Casimir bounds for spins 5/2 on a hexagonal trapezohedron

All 14 sites have spin s = 5/2. H = Σ J Sᵢ·Sⱼ over 24 bonds:
J = 1 on the path 1–2–…–12, 1–12, 1–13, 2–14, 3–13, 4–14, 5–13, 6–14, 7–13, 8–14, 9–13, 10–14, 11–13, 12–14
Bound E₀, the lowest of its 7.8×10¹⁰ energies, by splitting H into solvable pieces.

Bounds are rounded outwards (lower ones down, upper ones up). Gaps, the slack and its shares come from the printed numbers.

If H is a sum of pieces, E₀ is at least the sum of their lowest eigenvalues. S(A) sums the spins on the sites A, so S(A)² = Σ s(s+1) + 2Σ Sᵢ·Sⱼ. Two such spins of sizes a and b, coupled to c (written a ⊗ b → c), have S(A)·S(B) = [c(c+1) − a(a+1) − b(b+1)]/2. Images are under the 24 symmetries generated by (2 12)(3 11)(4 10)(5 9)(6 8) and (1 2 3 4 5 6 7 8 9 10 11 12)(13 14).

Minimizing each bond, E₀ ≥ −24×(5/2)×(5/2 + 1) = −210. That would need S₁₃·S(1,3,5,7,9,11) = −6×8.75 = −52.5, below its minimum −40.

A star is a site with some of its neighbours. A linear program shares the couplings among stars:
  0.5 S₁₃·S(1,3,5,7,9,11) ≥ −0.5×(5/2)×(15 + 1) = −20; likewise S₁₄·S(2,4,6,8,10,12)
  0.5 S₁·S(2,12,13) ≥ −0.5×(5/2)×(15/2 + 1) = −10.625 [12 images]
Pairs in several pieces get their full J: 2×0.5 = 1 on 1–2, 1–13 (and pairs equivalent by symmetry). So E₀ ≥ −2×20 − 12×10.625 = −167.5. Bicliques such as S(1,3)·S(2,13) gain nothing.

Any state's mean energy bounds E₀ from above. A collinear state with 2, 4, 6, 8, 10, 12, 13 down satisfies every bond and gives −24×6.25 = −150. In a coupled state Sᵢ acts as gᵢS(A) (projection theorem), with g = 1 at first. Joining A to B adds the energy K times the product S(A)·S(B), where K = Σ J gᵢgⱼ over the bonds between them:
  Align S(1,3,5,7,9,11) to 15: g = 1/6.
  Align S(2,4,6,8,10,12) to 15: g = 1/6.
  S(2,4,6,8,10,12) with S₁₄, 15 ⊗ 5/2 → 25/2: product (168.75 − 240 − 8.75)/2 = −40, K = 6×1×(1/6) = 1, energy −40; g scales by (240 − 40)/168.75 = 32/27 and −5/27.
  S(2,4,6,8,10,12,14) with S₁₃, 25/2 ⊗ 5/2 → 15: product (240 − 168.75 − 8.75)/2 = 31.25, K = 0, energy 0; g scales by (168.75 + 31.25)/240 = 5/6 and 1/6.
  S(1,3,5,7,9,11) with S(2,4,6,8,10,12,13,14), 15 ⊗ 15 → 0: product (0 − 240 − 240)/2 = −240, K = 12×1×(40/243)×(1/6) + 6×1×(1/6)×(1/6) = 241/486, energy −9640/81.
So E₀ ≤ −40 − 9640/81 = −12880/81, with S = 0.

method | certified E₀ | relative gap to −162.85
24 bonds | ≥ −210.00 | 29%
+ 162 stars | ≥ −167.50 | 2.9%
+ 12 bicliques | ≥ −167.50 | 2.9%
+ mixtures of S(A)², S(B)², S(A)·S(B) on pairs, ≤ 6 connected sites, stars or bicliques (<0.1 s) | ≥ −167.50 | 2.9%
SDP, ⟨O†O⟩ ≥ 0 for O linear in the spins (9 moments, <0.1 s) | ≥ −210.01 | 29%
SDP, O quadratic (231 moments, 0.2 s) | ≥ −163.01 | 0.098%
collinear | ≤ −150.00 | 7.9%
coupled | ≤ −159.01 | 2.4%
matrix-product state (80 multiplets kept, S = 0, 3 s) | ≤ −162.85 | 0

Uncertified ⟨Sᵢ·Sⱼ⟩, averaged over images, in the matrix-product state (coupled state in brackets): −7.03 (−6.58) on 1–2, −6.54 (−6.67) on 1–13. The last split's slack, −162.85 + 167.5 = 4.65, divides among its pieces by how far their means in that state (from unrounded correlations) exceed their minima:
piece | mean | minimum | share with images
0.5 S₁·S(2,12,13) | −10.301 | −10.625 | 84%
0.5 S₁₃·S(1,3,5,7,9,11) | −19.62 | −20 | 16%